Do 4fφ and 5gπ cross in AlN¹⁹⁺?

An electron in ℝ³ has H = −½Δ − 13/r_A − 7/r_B in atomic units, with A and B fixed R apart. In ξ = (r_A+r_B)/R and η = (r_B−r_A)/R, the level 4fφ has axial angular momentum m = 3, no node in ξ and no node in η, and 5gπ has m = 1, no node in ξ and 3 nodes in η (the names are those of the united atom). Are their energies E(R) ever equal?

Bounds are rounded outwards (lower ones down, upper ones up). The column "apart by at least" and the percentage come from the printed bounds.

4fφ starts from charge 20's 4f as −25/2 + (325/72)R². At large R, 4fφ becomes A's n = 4 parabolic state with n₁ = 0, n₂ = 0, at −169/32. There it is about −169/32 − 7/R.
5gπ starts from charge 20's 5g as −8 − 0.7143R². 2pπ, 3dπ, 4fπ and 5gπ never cross, so at large R they end at −169/8 (n = 2 on A), −169/18 (n = 3 on A), −49/8 (n = 2 on B) and −169/32 (n = 4 on A), 5gπ with parabolic numbers n₁ = 0, n₂ = 2. There it is about −169/32 − 7/R − 84/(13R²).
These series put 4fφ lower at small R and 5gπ lower at large R.

With E = −2p²/R², 2r_Ar_B(H−E) is the sum of X = −∂(ξ²−1)∂ + m²/(ξ²−1) + p²(ξ²−1) − 20Rξ on ξ > 1 and Y = −∂(1−η²)∂ + m²/(1−η²) + p²(1−η²) − 6Rη on |η| < 1. 4fφ pairs X's lowest eigenvalue α with Y's lowest β, and 5gπ the lowest with the fourth. As α + β grows with p and vanishes at the level, a level is above a trial energy exactly when its α + β > 0 there. On Laguerre and Legendre series, X and Y are diagonal plus a sum of squares. Dropping the squares beyond a cut gives exact floors under α and β, and zeroing the coefficients beyond it gives ceilings.
At R = 1.2 and p = 2.6, 4fφ has α ≤ −18.3 and β ≤ 17.1, so α + β ≤ −1.2; 5gπ has α ≥ −23.2 and β ≥ 23.8, so α + β ≥ 0.6. So 4fφ < −2(2.6/1.2)² < 5gπ.
At R = 2 and p = 4.2, 4fφ has α ≥ −22.1 and β ≥ 23.9, so α + β ≥ 1.8; 5gπ has α ≤ −32 and β ≤ 31, so α + β ≤ −1. So 5gπ < −2(4.2/2)² < 4fφ.
Hence they cross between 1.2 and 2. At 2, cuts at N Laguerre and L Legendre terms give:
N | L | 5gπ | 4fφ | apart by at least | time
2 | 5 | [−10.6, −8.9] | [−8.6, −8.4] | 0.3 | 6 ms
2 | 7 | [−9.88, −9.42] | [−8.47, −8.43] | 0.95 | 6 ms
3 | 9 | [−9.48, −9.47] | [−8.45, −8.44] | 1.02 | 6 ms

Bisecting [1.2, 2], with cuts that enclose each level to 1/30 of their difference before rounding:
R | 4fφ | 5gπ | lower | N, L (each the larger of the two levels')
1.5 | [−9.23, −9.22] | [−9.39, −9.37] | 5gπ | 3, 9
1.4 | [−9.42, −9.41] | [−9.30, −9.29] | 4fφ | 4, 8
1.45 | [−9.316, −9.315] | [−9.339, −9.338] | 5gπ | 4, 9
1.42 | [−9.374, −9.373] | [−9.311, −9.310] | 4fφ | 4, 9
1.44 | [−9.3347, −9.3345] | [−9.3290, −9.3289] | 4fφ | 4, 10
1.445 | [−9.3253, −9.3250] | [−9.3338, −9.3335] | 5gπ | 4, 9
1.442 | [−9.330772, −9.330771] | [−9.330822, −9.330820] | 5gπ | 4, 11
A crossing lies in [1.44, 1.442], a range of 0.14%. The product RE falls as R grows, by the virial theorem, so the energy there is between 1.442×(−9.3308)/1.44 ≥ −9.344 and 1.44×(−9.3346)/1.442 ≤ −9.321, using long cuts for 4fφ's floor at 1.442 and its ceiling at 1.44.

There, uncertified, 4fφ has kinetic energy 6.57, ⟨ξ⟩ = 1.85 and ⟨η⟩ = 0.30 in its eigenfunctions of X and Y, and 5gπ has 10.65, 1.57 and −0.09, so the slopes differ by 4.08/1.44 ≈ 2.8.

Since RE falls, on a stretch [x, y] the difference 4fφ − 5gπ is at least (y × 4fφ's floor at y − x × 5gπ's ceiling at x)/y:
on [3.59, 4], (3.59×7.91 − 4×6.98)/4 ≥ 0.119;
on [3.1, 3.59], (3.1×8.43 − 3.59×7.16)/3.59 ≥ 0.119;
on [2.59, 3.1], (2.59×9 − 3.1×7.5)/3.1 ≥ 0.0193;
on [2.36, 2.59], (2.36×9.2 − 2.59×7.9)/2.59 ≥ 0.483;
on [2.05, 2.36], (2.05×9.4 − 2.36×8.1)/2.36 ≥ 0.0652;
on [2, 2.05], (2×9.4 − 2.05×8.4)/2.05 ≥ 0.770.
That excludes a crossing from 2 to 4.